The two lowest P° levels of three bosons on a centre of charge 10, by Lehmann's method

Three identical spinless bosons of unit mass and charge −1 move around a fixed charge Z = 10. In the continuum and in atomic units, H = Σᵢ(pᵢ²/2 − 10/rᵢ) + Σᵢ<ⱼ 1/rᵢⱼ. The sector P° has L = 1 and odd parity, with multiplets at E₁ ≤ E₂ ≤ …. Enclose E₁ and E₂.

Bounds and ranges are rounded outwards (lower ends down, upper ends up), with c and η rounded up. Gaps and the last table's ranges come from the printed numbers.

For a large nuclear charge Z, first-order perturbation theory gives:
order as Z → ∞ | configuration | energy | at Z = 10
1 | 1s²2p | −(9/8)Z² + 1.1447Z | −101.05
2 | 1s²3p | −(19/18)Z² + 0.8517Z | −97.04
3 | 1s²4p | −(33/32)Z² + 0.7517Z | −95.61

Lehmann's method needs a proved count of the P° levels below some ρ. Bazley's inequality 1/r₁₂ ≥ P(P r₁₂ P)⁻¹P gives solvable Hamiltonians below H, where P projects on pairs from a set of hydrogenic and compact Slater-type orbitals. All omitted orbitals of each l are lowered to the first of them (marked ≥) and feel no repulsion, so the lowest state that uses one is infinitely degenerate, and caps every bound.
orbitals | states | cap (core + omitted orbitals) | E₁ ≥ | E₂ ≥ | E₃ ≥
no repulsion | – | – | −112.5 | −105.556 | −103.125
1s, 2p–4p | 21 | S + ≥5p at −97.400 | −103.821 | −99.161 | −97.519
1s, 2p–4p + 2 compact | 52 | S + ≥5p at −96.373 | −102.689 | −98.110 | −96.490
1s, 2p–5p + 5 compact | 192 | S + ≥6p at −95.508 | −102.258 | −97.785 | −96.202
1s, 2p–5p + 25 compact | 3186 | S + ≥6p at −95.371 | −101.905 | −97.541 | −96.007
1s, 2p–8p + 25 compact | 4479 | S + ≥9p at −94.600 | −101.903 | −97.533 | −95.991

From above, 450 Gaussians exp(−Σ aᵢⱼ rᵢ·rⱼ) times one component of a vector u, with u linear in the rᵢ, projected on P°, give E₁ ≤ −101.800057 and E₂ ≤ −97.43413. E₁ and E₂ are at least 4.2 apart; E₂ and E₃ are at least 1.4 apart. So exactly two levels lie below ρ = −95.991.

If (H − x)(H − ρ)/(H + c) is negative on a j-dimensional trial space, with H + c > 0, at least j levels lie between x and ρ. For normalized Ritz vectors ψᵢ with values Uᵢ, the inverse is needed only on Rᵢ = (H − Uᵢ)ψᵢ, and only from above (Goerisch). Split H into kinetic and potential energy, T + V. In this sector H ≥ −101.903, so a dilation gives 0.81T + V ≥ −101.903/0.81. Hence H + c ≥ 0.19(T + 40) for c = 133.5 ≥ 0.19 × 40 + 101.903/0.81. Heat kernels then give a matrix η ≥ ⟨Rᵢ,(T + 40)⁻¹Rⱼ⟩. As (ρ + c)/0.19 ≤ 198, level i loses about 198ηᵢᵢ/(ρ − Uᵢ) while that is well below the spacings. Otherwise a higher vector's loss can drag down the levels beneath it. The proved bounds solve the whole 2×2 problem, in ball arithmetic.
10 Gaussians (0.6 s):
  U₁ = −101.472, ‖R₁‖² = 2560, η₁₁ = 0.279, proved E₁ ≥ −124.6
  U₂ = −96.916, ‖R₂‖² = 3160, η₂₂ = 0.526, proved E₂ ≥ −109.1
30 Gaussians (2.2 s):
  U₁ = −101.778, ‖R₁‖² = 848, loss ≈ 198 × 0.0203/5.79 = 0.69, proved E₁ ≥ −102.484
  U₂ = −97.413, ‖R₂‖² = 823, loss ≈ 198 × 0.0164/1.42 = 2.3, proved E₂ ≥ −99.51
80 Gaussians (6.3 s):
  U₁ = −101.7991, ‖R₁‖² = 247, loss ≈ 198 × 9.23×10⁻⁴/5.81 = 0.031, proved E₁ ≥ −101.8306
  U₂ = −97.433, ‖R₂‖² = 241, loss ≈ 198 × 9.85×10⁻⁴/1.44 = 0.14, proved E₂ ≥ −97.568
200 Gaussians (23 s):
  U₁ = −101.80003, ‖R₁‖² = 59.1, loss ≈ 198 × 3.21×10⁻⁵/5.81 = 0.0011, proved E₁ ≥ −101.80113
  U₂ = −97.43411, ‖R₂‖² = 57.5, loss ≈ 198 × 3.40×10⁻⁵/1.44 = 0.0047, proved E₂ ≥ −97.43876
450 Gaussians (81 s):
  U₁ = −101.800057, ‖R₁‖² = 16.6, loss ≈ 198 × 7.70×10⁻⁶/5.81 = 2.6×10⁻⁴, proved E₁ ≥ −101.800319
  U₂ = −97.43413, ‖R₂‖² = 16.8, loss ≈ 198 × 9.21×10⁻⁶/1.44 = 0.0013, proved E₂ ≥ −97.43540

Lower bounds with 450 Gaussians, and gaps relative to binding energies of about 7.89 and 3.53:
method | E₁ | E₂
comparison Hamiltonian | −101.903 (1.3%) | −97.533 (2.8%)
Lehmann without the weight 1/(H + c) | −109.13 (93%) | −104.61 (203%)
one vector, ρ = the next comparison level | −101.800398 (0.0043%) | −97.43540 (0.036%)
one vector, ρ = the bound just proved for the level above | −101.800391 (0.0042%) | −97.43540 (0.036%)
both vectors together | −101.800319 (0.0033%) | −97.43540 (0.036%)
For E₁, moving ρ from −97.533 to −95.991 by including the higher vector narrows the gap by a factor of 1.3.

The P° continuum starts at the lowest S level of two bosons, which a separate calculation puts in [−93.90682, −93.90680]. The best enclosures follow, with each binding energy also written as 32/ν². The last two columns are the trial states', and uncertified.
i | Eᵢ | Eᵢ − E₁ | binding | ν | ⟨Σrᵢ⟩ | repulsion
1 | [−101.800319, −101.800057] | 0 | [7.89323, 7.89352] | [2.013444, 2.013482] | 0.946 | 9.966
2 | [−97.43540, −97.43413] | [4.3646, 4.3662] | [3.5273, 3.5286] | [3.01143, 3.01200] | 1.89 | 7.727